A lower bound worked in full for H₂BBO, (4e, 4o)

The model geometry is planar C2v, with these bond lengths in Å: B1–O 1.20; B1–B2 1.68; B2–H1, B2–H2 1.20. Angles: O–B1–B2 180°, H1–B2–B1 120°. H is the Coulomb Hamiltonian of 4 electrons in the 4 natural orbitals of a ¹A₁ CASSCF/cc-pVDZ solution, with 8 inner orbitals (7 a₁, 1 b₂) kept full.

Orbitals (C2v labels; main atomic weights):
1 (b₂): in-plane π(B1–O); O 2p 76%, B1 2p 23%
2 (b₁): π(B1–O); O 2p 73%, B1 2p 26%
3 (b₁): π*(B1–O); B1 2p 64%, O 2p 24%, non-valence 10%
4 (b₂): in-plane π*(B1–O); B1 2p 65%, O 2p 21%, non-valence 13%

With E_pq = Σ_σ a†_pσ a_qσ, and leaving out the constant energy of the nuclei and inner orbitals, H = Σ h_pq E_pq + ½ Σ (pq|rs)(E_pq E_rs − δ_qr E_ps). The integrals below, rounded to whole millihartrees (mEh), define this finite model, whose lower bounds say nothing about the continuum. Those not related to them by permutation symmetry are zero.
h₁₁ = −2254, h₂₂ = −2231, h₃₃ = −1542, h₄₄ = −1501, h₁₄ = 450, h₂₃ = −463
(11|11) = 632, (22|22) = 613, (33|33) = 543, (44|44) = 549, (11|22) = 568, (11|33) = 517, (11|44) = 562, (22|33) = 552, (22|44) = 515, (33|44) = 502
(12|12) = 27, (13|13) = 16, (14|14) = 165, (23|23) = 167, (24|24) = 16, (34|34) = 22
(11|14) = −168, (11|23) = 152, (12|13) = 11, (12|24) = −9, (12|34) = −20, (13|24) = −16, (13|34) = −6, (14|22) = −141, (14|23) = −135, (14|33) = −105, (14|44) = −115, (22|23) = 164, (23|33) = 116, (23|44) = 106, (24|34) = 5

Enclose its lowest singlet energy E by a trial state and a certificate short enough to check.

Energy bounds are rounded outwards (lower ones down, upper ones up), and floors on eigenvalues and the certificate's constant are rounded down. Gaps come from the printed energies.

The determinant Φ with occupations |2200⟩ has E₀ = 2h₁₁ + 2h₂₂ + (11|11) + (22|22) + 4(11|22) − 2(12|12) = −5507. These orthogonal functions have its spin:
E₃₂E₄₁Φ, with squared norm 4 and coupling to Φ −2(13|24) + 4(14|23) = −508
E₃₂²Φ/2, with coupling to Φ (23|23) = 167, lies −2h₂₂ + 2h₃₃ − (22|22) + (33|33) − 4(11|22) + 4(11|33) + 2(12|12) − 2(13|13) = 1126 above it
E₄₁²Φ/2, with coupling to Φ (14|14) = 165
E₃₁²E₄₂²Φ/4, with coupling to Φ 0
On Φ and these, H − E₀ has the lower triangle [0; −508, 5946; 167, −500, 1126; 165, −500, 0, 1233; 0, −508, 165, 167, 2477]. The coefficients 1, 0.07, −0.12, −0.1, 0.03 give E ≤ −5507 − 73.2145/1.0449 ≤ −5577.06. Full CI, which is numerically exact, gives E ≤ −5579.389, so the correlation energy E₀ − E is 72.389 mEh.

On 4 electrons, H is a sum over pairs of K = (h + h′)/3 + v, where h and h′ act on the pair's two electrons and v is their repulsion. A singlet has on average 3 singlet and 3 triplet pairs. Each costs at least K's lowest eigenvalue for its spin (the D condition). The normalized pair 11 has 2×(−2254)/3 + 632 = −870.7, and 12 has (−2254 − 2231)/3 + 568 ± 27. Here are K's blocks, as rounded lower triangles, each with a floor on its eigenvalues that was proved by exact elimination.
Singlet 11, 14, 22, 23, 33, 44: [−870.7; −25.5, −524.7; 27.0, −12.7, −874.3; 15.6, −36.0, 13.7, −538.7; 16.0, −8.5, 167.0, −54.2, −485.0; 165.0, 49.5, 16.0, 7.1, 22.0, −451.7] ≥ −950.6
Singlet 12, 13, 24, 34: [−900.0; 8.7, −732.3; 0, −155.0, −713.0; −151.0, 39.0, −43.3, −490.3] ≥ −951.6
Triplet 12, 13, 24, 34: [−954.0; −13.3, −764.3; −18.0, 115.0, −745.0; 119.0, −51.0, −53.3, −534.3] ≥ −985.5
Triplet 14, 23: [−854.7; −4.0, −872.7] ≥ −873.6
So E ≥ −3×951.6 − 3×985.5 = −5811.3, a gap of 320% of the correlation energy.

Holes give the Q condition. The full shell has the Fock elements F₁₁ = −2254 + 632 + 2×568 − 27 + 2×517 − 16 + 2×562 − 165 = 1464, F₂₂ = −2231 + 613 + 2×568 − 27 + 2×552 − 167 + 2×515 − 16 = 1442, F₃₃ = −1542 + 543 + 2×517 − 16 + 2×552 − 167 + 2×502 − 22 = 1938, F₄₄ = −1501 + 549 + 2×562 − 165 + 2×515 − 16 + 2×502 − 22 = 2003, F₁₄ = −310 and F₂₃ = 317, and the energy tr(h + F) = −681. Its 4 holes have −F for h and the same repulsion, and form 3 singlet and 3 triplet pairs.
Singlet 11, 14, 22, 23, 33, 44: [−344.0; −91.5, −428.7; 27.0, −12.7, −348.3; 15.6, −36.0, 82.5, −407.7; 16.0, −8.5, 167.0, 14.6, −749.0; 165.0, −16.5, 16.0, 7.1, 22.0, −786.3] ≥ −846.3
Singlet 12, 13, 24, 34: [−373.7; 57.3, −601.0; −46.7, −155.0, −617.3; −151.0, −7.7, 5.3, −789.7] ≥ −839.3
Triplet 12, 13, 24, 34: [−427.7; 35.3, −633.0; 28.7, 115.0, −649.3; 119.0, −4.3, −4.7, −833.7] ≥ −867.0
Triplet 14, 23: [−758.7; −4.0, −741.7] ≥ −759.6
So E ≥ −681 − 3×846.3 − 3×867.0 = −5820.9, a gap of 334%.

Subtracting squares first does better. Let γ_pq = ⟨E_pq⟩ and Γ_pq,rs = Σ_στ ⟨a†_pσ a†_qτ a_sτ a_rσ⟩ = Γ_qp,sr = Γ_rs,pq in a real state, so that ⟨H⟩ = Σ h_pq γ_pq + ½ Σ (pr|qs) Γ_pq,rs. ‖B‖² is ⟨B†B⟩ summed over any spin components, and P†_pq = a†_p↑a†_q↓ + a†_q↑a†_p↓ (one term if p = q).
s₁ = ‖E₂₃ − 0.51E₁₄ − 0.21E₄₁ + 0.2E₃₂‖² = 0.0441γ₁₁ + 0.04γ₂₂ + γ₃₃ + 0.2601γ₄₄ + 0.3042Γ₁₄,₄₁ + 1.04Γ₂₃,₃₂ + 0.2142Γ₁₁,₄₄ − 0.624Γ₁₂,₄₃ − 1.104Γ₁₃,₄₂ + 0.4Γ₂₂,₃₃
s₂ = ‖P†₂₂ + 0.57P†₁₁ + 0.15P†₃₃ + 0.1P†₄₄‖² = 1.3574 − 0.3249γ₁₁ − γ₂₂ − 0.0225γ₃₃ − 0.01γ₄₄ + 0.16245Γ₁₁,₁₁ + 0.5Γ₂₂,₂₂ + 0.01125Γ₃₃,₃₃ + 0.005Γ₄₄,₄₄ + 0.57Γ₁₁,₂₂ + 0.0855Γ₁₁,₃₃ + 0.057Γ₁₁,₄₄ + 0.15Γ₂₂,₃₃ + 0.1Γ₂₂,₄₄ + 0.015Γ₃₃,₄₄
s₃ = ‖E₂₄ + 0.94E₃₄ − 0.72E₂₁‖² = 0.5184γ₁₁ + 1.8836γ₄₄ − 1.44γ₁₄ + 0.5184Γ₁₂,₂₁ + Γ₂₄,₄₂ + 0.8836Γ₃₄,₄₃ − 1.44Γ₁₂,₂₄ − 1.3536Γ₁₃,₂₄ + 1.88Γ₂₄,₄₃
s₄ = ‖E₁₄ + 0.22E₃₃ − 0.14E₃₂ + 0.13E₄₁‖² = 0.0169γ₁₁ + 0.0196γ₂₂ + 0.0484γ₃₃ + γ₄₄ − 0.0616γ₂₃ + 1.0169Γ₁₄,₄₁ + 0.0196Γ₂₃,₃₂ + 0.0484Γ₃₃,₃₃ + 0.26Γ₁₁,₄₄ − 0.28Γ₁₂,₄₃ − 0.0364Γ₁₃,₄₂ + 0.4972Γ₁₃,₄₃ − 0.0616Γ₂₃,₃₃
s₅ = ‖P†₂₂ + 0.84P†₂₃ − 0.3P†₁₄‖² = 2.5912 − 0.09γ₁₁ − 1.7056γ₂₂ − 0.7056γ₃₃ − 0.09γ₄₄ − 1.68γ₂₃ + 0.09Γ₁₄,₁₄ + 0.09Γ₁₄,₄₁ + 0.5Γ₂₂,₂₂ + 0.7056Γ₂₃,₂₃ + 0.7056Γ₂₃,₃₂ − 0.6Γ₁₄,₂₂ − 0.504Γ₁₄,₂₃ − 0.504Γ₁₄,₃₂ + 1.68Γ₂₂,₂₃
s₆ = ‖P†₁₃ + 0.94P†₁₂ − 0.08P†₃₄‖² = 3.78 − 1.8836γ₁₁ − 0.8836γ₂₂ − 1.0064γ₃₃ − 0.0064γ₄₄ + 0.16γ₁₄ − 1.88γ₂₃ + 0.8836Γ₁₂,₁₂ + 0.8836Γ₁₂,₂₁ + Γ₁₃,₁₃ + Γ₁₃,₃₁ + 0.0064Γ₃₄,₃₄ + 0.0064Γ₃₄,₄₃ + 1.88Γ₁₂,₁₃ + 1.88Γ₁₂,₃₁ − 0.1504Γ₁₂,₃₄ − 0.1504Γ₁₂,₄₃ − 0.16Γ₁₃,₃₄ − 0.16Γ₁₃,₄₃
s₇ = ‖P†₁₁ − 0.22P†₁₄ + 0.12P†₄₄ + 0.09P†₂₃‖² = 1.1274 − 1.0484γ₁₁ − 0.0081γ₂₂ − 0.0081γ₃₃ − 0.0628γ₄₄ + 0.4928γ₁₄ + 0.5Γ₁₁,₁₁ + 0.0484Γ₁₄,₁₄ + 0.0484Γ₁₄,₄₁ + 0.0081Γ₂₃,₂₃ + 0.0081Γ₂₃,₃₂ + 0.0072Γ₄₄,₄₄ − 0.44Γ₁₁,₁₄ + 0.18Γ₁₁,₂₃ + 0.12Γ₁₁,₄₄ − 0.0396Γ₁₄,₂₃ − 0.0396Γ₁₄,₃₂ − 0.0528Γ₁₄,₄₄ + 0.0216Γ₂₃,₄₄
s₈ = ‖P†₁₂ − 0.96P†₁₃ − 0.16P†₃₄‖² = 3.8944 − 1.9216γ₁₁ − γ₂₂ − 0.9472γ₃₃ − 0.0256γ₄₄ − 0.3072γ₁₄ + 1.92γ₂₃ + Γ₁₂,₁₂ + Γ₁₂,₂₁ + 0.9216Γ₁₃,₁₃ + 0.9216Γ₁₃,₃₁ + 0.0256Γ₃₄,₃₄ + 0.0256Γ₃₄,₄₃ − 1.92Γ₁₂,₁₃ − 1.92Γ₁₂,₃₁ − 0.32Γ₁₂,₃₄ − 0.32Γ₁₂,₄₃ + 0.3072Γ₁₃,₃₄ + 0.3072Γ₁₃,₄₃
s₉ = ‖P†₁₁ − 0.57P†₂₂ + 0.12P†₄₄ − 0.05P†₃₃‖² = 1.3418 − γ₁₁ − 0.3249γ₂₂ − 0.0025γ₃₃ − 0.0144γ₄₄ + 0.5Γ₁₁,₁₁ + 0.16245Γ₂₂,₂₂ + 0.00125Γ₃₃,₃₃ + 0.0072Γ₄₄,₄₄ − 0.57Γ₁₁,₂₂ − 0.05Γ₁₁,₃₃ + 0.12Γ₁₁,₄₄ + 0.0285Γ₂₂,₃₃ − 0.0684Γ₂₂,₄₄ − 0.006Γ₃₃,₄₄
s₁₀ = ‖E₂₄ + 0.7E₂₁ − 0.53E₃₄‖² = 0.49γ₁₁ + 1.2809γ₄₄ + 1.4γ₁₄ + 0.49Γ₁₂,₂₁ + Γ₂₄,₄₂ + 0.2809Γ₃₄,₄₃ + 1.4Γ₁₂,₂₄ − 0.742Γ₁₃,₂₄ − 1.06Γ₂₄,₄₃

In ⟨H⟩ − 283s₁ − 122s₂ − 45.8s₃ − 203s₄ − 30s₅ − 43.7s₆ − 118s₇ − 32.7s₈ − 78s₉ − 29.8s₁₀, these coefficients change:
constant: −1.3574×122 − 2.5912×30 − 3.78×43.7 − 1.1274×118 − 3.8944×32.7 − 1.3418×78 ≥ −773.57
γ₁₁: −2254 − 0.0441×283 + 0.3249×122 − 0.5184×45.8 − 0.0169×203 + 0.09×30 + 1.8836×43.7 + 1.0484×118 + 1.9216×32.7 + 78 − 0.49×29.8 ≈ −1919.06
γ₂₂: −2231 − 0.04×283 + 122 − 0.0196×203 + 1.7056×30 + 0.8836×43.7 + 0.0081×118 + 32.7 + 0.3249×78 ≈ −1975.52
γ₃₃: −1542 − 283 + 0.0225×122 − 0.0484×203 + 0.7056×30 + 1.0064×43.7 + 0.0081×118 + 0.9472×32.7 + 0.0025×78 ≈ −1734.81
γ₄₄: −1501 − 0.2601×283 + 0.01×122 − 1.8836×45.8 − 203 + 0.09×30 + 0.0064×43.7 + 0.0628×118 + 0.0256×32.7 + 0.0144×78 − 1.2809×29.8 ≈ −1888.48
γ₁₄: 900 + 1.44×45.8 − 0.16×43.7 − 0.4928×118 + 0.3072×32.7 − 1.4×29.8 ≈ 869.14
γ₂₃: −926 + 0.0616×203 + 1.68×30 + 1.88×43.7 − 1.92×32.7 ≈ −843.72
Γ₁₁,₁₁: 316 − 0.16245×122 − 0.5×118 − 0.5×78 ≈ 198.18
Γ₁₂,₁₂: 568 − 0.8836×43.7 − 32.7 ≈ 496.69
Γ₁₂,₂₁: 27 − 0.5184×45.8 − 0.8836×43.7 − 32.7 − 0.49×29.8 ≈ −82.66
Γ₁₃,₁₃: 517 − 43.7 − 0.9216×32.7 ≈ 443.16
Γ₁₃,₃₁: 16 − 43.7 − 0.9216×32.7 ≈ −57.84
Γ₁₄,₁₄: 562 − 0.09×30 − 0.0484×118 ≈ 553.59
Γ₁₄,₄₁: 165 − 0.3042×283 − 1.0169×203 − 0.09×30 − 0.0484×118 ≈ −135.93
Γ₂₂,₂₂: 306.5 − 0.5×122 − 0.5×30 − 0.16245×78 ≈ 217.83
Γ₂₃,₂₃: 552 − 0.7056×30 − 0.0081×118 ≈ 529.88
Γ₂₃,₃₂: 167 − 1.04×283 − 0.0196×203 − 0.7056×30 − 0.0081×118 ≈ −153.42
Γ₂₄,₄₂: 16 − 45.8 − 29.8 = −59.6
Γ₃₃,₃₃: 271.5 − 0.01125×122 − 0.0484×203 − 0.00125×78 ≈ 260.2
Γ₃₄,₃₄: 502 − 0.0064×43.7 − 0.0256×32.7 ≈ 500.88
Γ₃₄,₄₃: 22 − 0.8836×45.8 − 0.0064×43.7 − 0.0256×32.7 − 0.2809×29.8 ≈ −27.96
Γ₄₄,₄₄: 274.5 − 0.005×122 − 0.0072×118 − 0.0072×78 ≈ 272.48
Γ₁₁,₁₄: −336 + 0.44×118 = −284.08
Γ₁₁,₂₂: 27 − 0.57×122 + 0.57×78 = 1.92
Γ₁₁,₂₃: 22 − 0.18×118 = 0.76
Γ₁₁,₃₃: 16 − 0.0855×122 + 0.05×78 ≈ 9.47
Γ₁₁,₄₄: 165 − 0.2142×283 − 0.057×122 − 0.26×203 − 0.12×118 − 0.12×78 ≈ 21.13
Γ₁₂,₁₃: 304 − 1.88×43.7 + 1.92×32.7 ≈ 284.63
Γ₁₂,₂₄: −18 + 1.44×45.8 − 1.4×29.8 ≈ 6.23
Γ₁₂,₃₁: 22 − 1.88×43.7 + 1.92×32.7 ≈ 2.63
Γ₁₂,₃₄: −32 + 0.1504×43.7 + 0.32×32.7 ≈ −14.96
Γ₁₂,₄₃: −270 + 0.624×283 + 0.28×203 + 0.1504×43.7 + 0.32×32.7 ≈ −19.53
Γ₁₃,₂₄: −40 + 1.3536×45.8 + 0.742×29.8 ≈ 44.11
Γ₁₃,₃₄: −12 + 0.16×43.7 − 0.3072×32.7 ≈ −15.05
Γ₁₃,₄₂: −270 + 1.104×283 + 0.0364×203 ≈ 49.82
Γ₁₃,₄₃: −210 − 0.4972×203 + 0.16×43.7 − 0.3072×32.7 ≈ −313.99
Γ₁₄,₂₂: −18 + 0.6×30 = 0
Γ₁₄,₂₃: −40 + 0.504×30 + 0.0396×118 ≈ −20.21
Γ₁₄,₃₂: −32 + 0.504×30 + 0.0396×118 ≈ −12.21
Γ₁₄,₄₄: −230 + 0.0528×118 ≈ −223.77
Γ₂₂,₂₃: 328 − 1.68×30 = 277.6
Γ₂₂,₃₃: 167 − 0.4×283 − 0.15×122 − 0.0285×78 ≈ 33.28
Γ₂₂,₄₄: 16 − 0.1×122 + 0.0684×78 ≈ 9.14
Γ₂₃,₃₃: 232 + 0.0616×203 ≈ 244.5
Γ₂₃,₄₄: 10 − 0.0216×118 ≈ 7.45
Γ₂₄,₄₃: 10 − 1.88×45.8 + 1.06×29.8 ≈ −44.52
Γ₃₃,₄₄: 22 − 0.015×122 + 0.006×78 ≈ 20.64
Sharing each, unrounded, among its equal moments gives new integrals, and a new K.
Singlet 11, 14, 22, 23, 33, 44: [−883.01; 3.98, −851.52; 1.92, 0, −881.36; 0.54, −16.21, −2.57, −860.32; 9.47, −8.49, 33.28, −25.98, −636.13; 21.13, 46.63, 9.14, 5.27, 20.64, −714.03] ≥ −886.15
Singlet 12, 13, 24, 34: [−884.16; 3.01, −832.63; 6.97, 46.96, −832.60; −17.25, −19.66, −56.88, −734.84] ≥ −886.15
Triplet 12, 13, 24, 34: [−718.85; 0.38, −716.96; −0.74, −2.86, −713.40; 2.28, 4.61, −12.36, −678.92] ≥ −719.01
Triplet 14, 23: [−579.66; −4.00, −553.48] ≥ −580.26
So E ≥ −773.57 − 3×886.15 − 3×719.01 = −5589.05, a gap of 13%, and with the short trial state −5589.05 ≤ E ≤ −5577.06.

What each square buys, with the weights optimized afresh each time:
square | E ≥ with those up to it | E ≥ with all but it
s₁ | −5685.5 | −5745.8
s₂ | −5664.8 | −5644.1
s₃ | −5660.6 | −5606.2
s₄ | −5649.8 | −5618.5
s₅ | −5642.8 | −5616.6
s₆ | −5634.0 | −5634.1
s₇ | −5621.6 | −5611.7
s₈ | −5603.3 | −5621.6
s₉ | −5601.0 | −5603.3
s₁₀ | −5588.6 | −5601.0

A semidefinite program over all squares of aa, a†a† and a†a (DQG) certifies −5581.213 (a gap of 2.5%, in 0.06 s). Adding T1 and T2′, the sums of two squares of cubic operators whose three-electron terms cancel, gives −5579.883 (a gap of 0.68%, in 0.1 s).